The transverse-field Ising model on a triangulated polyhedron with 12 vertices, at Γ = 1

With Pauli matrices on 12 sites, H = C − Γ Σ Xᵢ and C = Σ J ZᵢZⱼ over 30 bonds:
J = −1 on the path 1–2–…–12, 1–3, 1–5, 1–6, 2–4, 2–5, 3–6, 4–6, 4–10, 4–11, 5–7, 5–10, 6–11, 7–9, 7–10, 7–11, 8–11, 8–12, 9–12, 10–12
Bound the lowest energy E₀.

Bounds are rounded outwards (lower ones down, upper ones up), and the values g(b) are rounded down before they are summed. Errors come from the printed bounds.

C is least, −30, in 2 configurations, such as all up. So −30 − 12×1 = −42 ≤ E₀ ≤ −30. Give each site half of its bonds' energy, of size at most ½Σ|J|. Xᵢ anticommutes with that, so E₀ ≥ −6×√(1² + 2²) − 6×√(1² + 3²) ≥ −32.391.

No off-diagonal element is positive, so E₀ ≥ min Hψ/ψ over configurations, for any ψ > 0 (Barta). Take ψ = r^(C/2) with r = 0.672. If flipping site i raises C by 2bᵢ, then Hψ/ψ = Σ g(bᵢ) with g(b) = −b/2 − 0.672ᵇ, which is at least −3.093 at b = 6, −2.204 at 4, −1.452 at 2, −1 at 0, −1.215 at −2, −2.904 at −4, −7.859 at −6. The worst configuration at each value of C:
C | configurations | down spins of the worst | Hψ/ψ
−30 | 2 | {} | 6g(6) + 6g(4) ≥ −31.782
−22 | 12 | {1} | 4g(6) + 5g(4) + 2g(2) + g(−4) ≥ −29.2
−18 | 30 | {4} | g(6) + 8g(4) + 2g(2) + g(−6) ≥ −31.488
−14 | 78 | {1,8} | 2g(6) + 4g(4) + 4g(2) + 2g(−4) ≥ −26.618
−10 | 198 | {1,4} | g(6) + 5g(4) + 2g(2) + 2g(0) + g(−4) + g(−6) ≥ −29.78
−6 | 474 | {4,7} | 2g(4) + 8g(2) + 2g(−6) ≥ −31.742
−2 | 1050 | {2,6,8} | g(6) + 6g(2) + 2g(0) + 2g(−4) + g(−6) ≥ −27.472
2 | 1320 | {1,4,7} | g(4) + 4g(2) + 4g(0) + g(−4) + 2g(−6) ≥ −30.634
6 | 770 | {1,4,7,8} | 2g(2) + 6g(0) + g(−2) + 2g(−4) + g(−6) ≥ −23.786
10 | 162 | {2,6,8,10} | 8g(0) + 2g(−4) + 2g(−6) ≥ −29.526
So Barta's bound is E₀ ≥ −31.782.

The eigenvector certifies −31.25194 ≤ E₀ ≤ −31.25193. It has mean X ≈ 0.21, and weight ≈ 0.87 on the 2 minima of C. Optimized Barta and Rayleigh bounds, with sizes counted after symmetry, and errors from that upper end relative to the 1.25193 that it gains below −30:
  log ψ ∝ C (1 parameter): −31.774 (42%) and −31.015 (19%)
  a weight per bond (4 parameters): −31.458 (16%) and −31.064 (15%)
  + ZᵢZⱼ at distance 2 (8 parameters): −31.327 (6.0%) and −31.210 (3.3%)
  + all ZᵢZⱼ (10 parameters): −31.314 (5.0%) and −31.220 (2.6%)
  + any function of each bᵢ (16 parameters, 0.1 s): −31.2553 (0.27%) and −31.25094 (0.079%)
Minimizing ⟨H⟩ subject only to ⟨O†O⟩ ≥ 0 needs no enumeration. It gives −31.403 (12%; 32 moments) with O spanned by 1 and single Paulis, −31.403 (12%; 90 moments) with bond ZZ too and −31.2540 (0.17%; 678 moments, 2 s) with all bond strings.

The two simple lower bounds at other fields, each retuned:
Γ | anticommutation ≥ | r | Barta ≥ | E₀ ≤
0.25 | −30.16 | 0.53 | −30.16 | −30.07
3 | −47.09 | 0.832 | −44.62 | −41.57
10 | −123.84 | 0.9484 | −122.21 | −120.85